Four estimates tested against bounds for the quantum Blume–Capel model on a tetrahedron

The bonds ⟨ij⟩ are 1–2, 1–3, 1–4, 2–3, 2–4, 3–4. For spins 1, H = Σ J SᵢᶻSⱼᶻ + Σ D (Sᵢᶻ)² − Σ h Sᵢˣ. On which side of the lowest eigenvalue E₀ do the usual estimates from three moments of a state φ fall?
  (a) J = −2; D = 3; h = 2; φ is built from a configuration of lowest energy
  (b) J = −1; D = 4; h = 1; φ is spread over all configurations

Bounds are rounded outwards (lower ones down, upper ones up), while estimates and Ritz values are rounded to the nearest. Percentages come from the rounded numbers as printed.

(a) To avoid roots, write each coefficient as ψ times √2 for every site with Sᶻ = 0. No off-diagonal element is positive, so by Perron–Frobenius some ground state is nonnegative and has every symmetry. Up to the site permutations (1 2 3 4) and (1 2), and flipping all spins, the amplitudes (with their weights) are ψ₁ on ↑↑↑↑ (2), ψ₂ on ↑↑↑0 (16), ψ₃ on ↑↑↑↓ (8), ψ₄ on ↑↑00 (48), ψ₅ on ↑↑0↓ (48), ψ₆ on ↑↑↓↓ (6), ψ₇ on ↑000 (64), ψ₈ on ↑00↓ (48), ψ₉ on 0000 (16). The weight w counts the configurations that share an amplitude, times 2 for each site with Sᶻ = 0. H is symmetric for the squared norm Σ wψ², and ⟨H⟩ = Σ wψ(Hψ)/Σ wψ². On the amplitudes, H acts as
  (Hψ)₁ = −8ψ₂
  (Hψ)₂ = −ψ₁ + 3ψ₂ − ψ₃ − 6ψ₄
  (Hψ)₃ = −2ψ₂ + 12ψ₃ − 6ψ₅
  (Hψ)₄ = −2ψ₂ + 4ψ₄ − 2ψ₅ − 4ψ₇
  (Hψ)₅ = −ψ₃ − 2ψ₄ + 11ψ₅ − ψ₆ − 4ψ₈
  (Hψ)₆ = −8ψ₅ + 16ψ₆
  (Hψ)₇ = −3ψ₄ + 3ψ₇ − 3ψ₈ − 2ψ₉
  (Hψ)₈ = −4ψ₅ − 4ψ₇ + 8ψ₈
  (Hψ)₉ = −8ψ₇

φ = (1, 0, 0, 0, 0, 0, 0, 0, 0) has Hφ = (0, −1, 0, 0, 0, 0, 0, 0, 0) and H²φ = (8, −3, 2, 2, 0, 0, 0, 0, 0). Its means of H, H² and H³ are 0/2, 16/2, 48/2, so its energy is η = 0, with variance σ² = 8 and third central moment κ = 24. In the span of φ and Hφ, the Ritz values are η + y ± √(y² + σ²) with y = κ/(2σ²), here 3/2 ± √(9/4 + 8) ≈ −1.702, 4.702, and φ's squared overlap with the lower state is p = [1 + y/√(y² + σ²)]/2 ≈ 0.734.

For any positive ψ, the lowest level is a weighted average of the entry-by-entry ratios Hψ/ψ, as the overlap of ψ with that nonnegative ground state shows. So the least ratio is a lower bound (Barta), while ⟨H⟩ is an upper bound. ψ = (49, 26, 6, 22, 7, 3, 29, 12, 54) gives Hψ = (−208, −109, −22, −94, −24, −8, −123, −48, −232), with ratios of about −4.24, −4.19, −3.67, −4.27, −3.43, −2.67, −4.24, −4, −4.30. The least gives E₀ ≥ −116/27 ≥ −4.2963, and ⟨H⟩ = (−20384 − 45344 − 1056 − 99264 − 8064 − 144 − 228288 − 27648 − 200448)/(4802 + 10816 + 288 + 23232 + 2352 + 54 + 53824 + 6912 + 46656) ≤ −4.2343.

Hence −4.2963 ≤ E₀ ≤ −4.2343, a gap of 1.5% of the trial energy's depth below the best unsymmetrized configuration (at 0). Numerically (uncertified) E₀ ≈ −4.2362, so the lower bound has 97% of the slack.

Set against that enclosure, the estimates from φ (with the Ritz values and p unrounded) are
  Weinstein, η − σ: −2.828, above E₀
  Temple, η − σ²/(β − η) with the upper Ritz value for β: −1.702, above E₀
  Davidson, which multiplies the lower Ritz value's gain on η by 2 − p: −2.154, above E₀
  connected moments, η − σ⁴/κ: −2.667, above E₀
Temple's formula has returned the lower Ritz value, an upper bound: it needs a β that is at most the second level. Weinstein's interval η ± σ always holds some level, but here not the lowest.

(b) Now
  (Hψ)₁ = 10ψ₁ − 4ψ₂
  (Hψ)₂ = −(1/2)ψ₁ + 9ψ₂ − (1/2)ψ₃ − 3ψ₄
  (Hψ)₃ = −ψ₂ + 16ψ₃ − 3ψ₅
  (Hψ)₄ = −ψ₂ + 7ψ₄ − ψ₅ − 2ψ₇
  (Hψ)₅ = −(1/2)ψ₃ − ψ₄ + 13ψ₅ − (1/2)ψ₆ − 2ψ₈
  (Hψ)₆ = −4ψ₅ + 18ψ₆
  (Hψ)₇ = −(3/2)ψ₄ + 4ψ₇ − (3/2)ψ₈ − ψ₉
  (Hψ)₈ = −2ψ₅ − 2ψ₇ + 9ψ₈
  (Hψ)₉ = −4ψ₇

φ = (1, 1, 1, 1, 1, 1, 1, 1, 1) has Hφ = (6, 5, 12, 3, 9, 14, 0, 5, −4) and H²φ = (40, 27, 160, 7, 91, 216, −8, 27, 0). Its means of H, H² and H³ are 1024/256, 8576/256, 82944/256, so η = 4, with σ² = 35/2 and κ = 50. The Ritz values are 38/7 ± √(100/49 + 35/2) ≈ 1.008, 9.849, and p ≈ 0.662.

ψ = (1, 2, 1, 4, 1, 1, 13, 3, 54) gives Hψ = (2, 5, 11, −1, 2, 14, −25/2, −1, −52), with ratios of about 2, 2.5, 11, −0.25, 2, 14, −0.96, −0.33, −0.96. The least gives E₀ ≥ −26/27 ≥ −0.9630, and ⟨H⟩ = (4 + 160 + 88 − 192 + 96 + 84 − 10400 − 144 − 44928)/(2 + 64 + 8 + 768 + 48 + 6 + 10816 + 432 + 46656) = −3452/3675 ≤ −0.9393.

Hence −0.9630 ≤ E₀ ≤ −0.9393, a gap of 2.5% of the trial energy's depth below the best unsymmetrized configuration (at 0). Numerically E₀ ≈ −0.9463, so the lower bound has 70% of the slack.

Set against that enclosure, the estimates from φ (with the Ritz values and p unrounded) are
  Weinstein: −0.183, above E₀
  Temple: 1.008, above E₀
  Davidson: −0.004, above E₀
  connected moments: −2.125, below E₀